One qubit and two modes with tilted and anisotropic coupling

With Pauli matrices X, Y, Z and untruncated oscillators a and b, in units of a's quantum,
H = 0.5Z + a†a + 0.5b†b + (0.8X + 0.4Z)(a + a†) + [(0.8X + 0.4iY)b† + h.c.].
Bound the ground energy E from below, by sums of squares and by constraints on the ground state's moments.

Bounds are rounded outwards (lower ones down, upper ones up). Gaps and percentages come from the printed numbers, unless stated otherwise.

H is real. A Ritz state with up to 20 quanta gives E ≤ −2.15247970, which is S ≈ 1.65 below the uncoupled level at −0.500. Dropping the squares A†A with A = 0.8X + 0.4Z + a and 0.5A†A with A = 1.6X + 0.8iY + b leaves −2.4 + 1.78Z, so E ≥ −4.1800, a gap of 1.2 S.

Any other squares A†A may be dropped too, if what remains acts on the qubit alone. Letting A combine a, a†, b, b† and qubit operators of the same symmetry gives −2.6674, closing 75% of that gap. Further terms in A, the best pair first, with the runners-up in brackets:
Zb and Zb†: −2.2831, 94% closed (in their place, the pair with Za would reach about −2.4392 and that with iYa −2.5697).
Xa and Xa†: −2.2215, 97% closed (in their place, the pair with iYb would reach about −2.2228 and that with iYa −2.2368).
Xb and Xb†: −2.1951, 98% closed (in their place, the pair with iYb would reach about −2.2082 and that with iYa −2.2167).

Pruned and rounded, such a certificate is H = R + Σ Qᵢⱼvᵢ†vⱼ, with Q positive semidefinite and given by its lower triangle:
v = (1, X, iY, a, b, b†, Xa, Xa†, Zb, Zb†),
Q = [0.674; 0, 0.107; −0.228, −0.308, 1.387; 0, 0, 0, 0.002; −0.031, −0.075, 0.213, 0, 0.058; 0.031, 0.075, −0.213, 0, −0.056, 0.058; 0.798, −0.022, −0.326, 0, −0.015, 0.015, 0.991; 0.002, 0.022, −0.074, 0, −0.015, 0.015, 0, 0.007; 0.043, −0.103, 0.582, 0, 0.058, −0.058, −0.016, −0.028, 0.321; −0.043, −0.077, 0.218, 0, 0.058, −0.058, −0.028, −0.016, 0.056, 0.063].
Expanding reproduces H's terms with oscillators, for example:
Xa: 0.798 + 0.002 = 0.8
Za: 0.326 + 0.074 = 0.4
Xb: −0.075 + 0.075 + 0.582 + 0.218 = 0.8
iYb: 0.103 − 0.077 − 0.213 − 0.213 = −0.4
a†a: 0.002 + 0.991 + 0.007 = 1
b†b: 0.058 + 0.058 + 0.321 + 0.063 = 0.5
a: −0.022 + 0.022 = 0
b: −0.031 + 0.031 = 0
Zb: 0.043 − 0.043 = 0
b²: −0.056 + 0.056 = 0
What remains is R = −2.296, so E ≥ −2.296. This short version closes 93% of the first gap.

Allowing every A that is linear in the oscillators is the same as minimizing ⟨H⟩ over moments of degree 2 with all ⟨A†A⟩ ≥ 0, and gives −2.1927. An eigenstate also has ⟨[H, O]⟩ = 0, which that optimum violates. Of the most violated cases, these four gain most, with shares from unrounded bounds:
[H, Xb] = −0.8 + 0.4Z − 0.5Xb + iYb + 0.8i(Yab + Ya†b) − 0.8(Zb² − Zb†b) has the mean 0.23. Imposed alone, it closes 39% of what is left.
[H, Xa] = −0.8 + 0.4iY − Xa + iYa + 0.8i(Ya² + Ya†a) − 0.8(Zab − Zb†a) has the mean 0.13. Imposed alone, it closes 17% of what is left.
[H, Zb] = −0.4X − 0.8iY − 0.5Zb − 1.6i(Yab + Ya†b + Yb² + Yb†b) + 0.8(Xb² − Xb†b) has the mean 0.25. Imposed alone, it closes 16% of what is left.
[H, Za] = −0.4 − 0.8iY − Za − 1.6i(Ya² + Ya†a + Yab + Yb†a) + 0.8(Xab − Xb†a) has the mean 0.12. Imposed alone, it closes 4.1% of what is left.
A ground state has ⟨O†[H, O]⟩ ≥ 0 as well, since O cannot lower its energy. The cases that limit the fourth moments are
O = a²: ⟨1.6Xa†²a + 0.8Za†²a + 2a†²a²⟩ ≤ 0.
O = ab: ⟨0.8(Xa†b†a + Xa†b†b) + 0.4iYa†b†a + 0.4Za†b†b + 1.5a†b†ab⟩ ≤ 0.
O = b²: ⟨1.6Xb†²b + 0.8iYb†²b + b†²b²⟩ ≤ 0.

In the table O runs over the products whose commutator fits the degree, and ⟨Oᵢ†[H, Oⱼ]⟩ is a positive matrix.
constraints | moments | lower bound | gap/S | time
degree 2: squares | 32 | −2.1927 | 0.024 | 8 ms
and [H, O] | 32 | −2.1564 | 0.0024 | 10 ms
and O†[H, O] | 32 | −2.1563 | 0.0023 | 10 ms
degree 4: squares alone | 145 | −2.1927 | 0.024 | 50 ms
and O†[H, O] for O = a², ab, b² | 145 | −2.1581 | 0.0034 | 40 ms
and [H, O] | 145 | −2.15286 | 2.3e-4 | 40 ms
and O†[H, O] | 145 | −2.15248028 | 3.5e-7 | 0.1 s
Squares of degree 4 alone gain nothing, as their quartic terms cannot cancel. The solver's residuals are bounded with the ground state's ‖aᵏψ‖ ≤ 1.2ᵏ and ‖bᵏψ‖ ≤ 2.4ᵏ, which follow from taking those powers for O. Maximizing ⟨H⟩ under the last row's constraints gives E ≤ −2.02 with no trial state.

With ⟨H⟩ held below the Ritz bound, the sixth row encloses these moments of the equal mixture of ground states:
moment | first row's optimum (uncertified) | proved
⟨Z⟩ | −0.278 | [−0.324, −0.321]
⟨Xa⟩ | −0.799 | [−0.809, −0.806]
⟨Za⟩ | −0.246 | [−0.293, −0.291]
⟨Xb⟩ | −1.417 | [−1.413, −1.406]
⟨iYb⟩ | 0.122 | [0.088, 0.090]
⟨a²⟩ | 0.737 | [0.762, 0.765]
⟨a†a⟩ | 0.713 | [0.756, 0.761]
⟨b†b⟩ | 2.148 | [2.19, 2.22]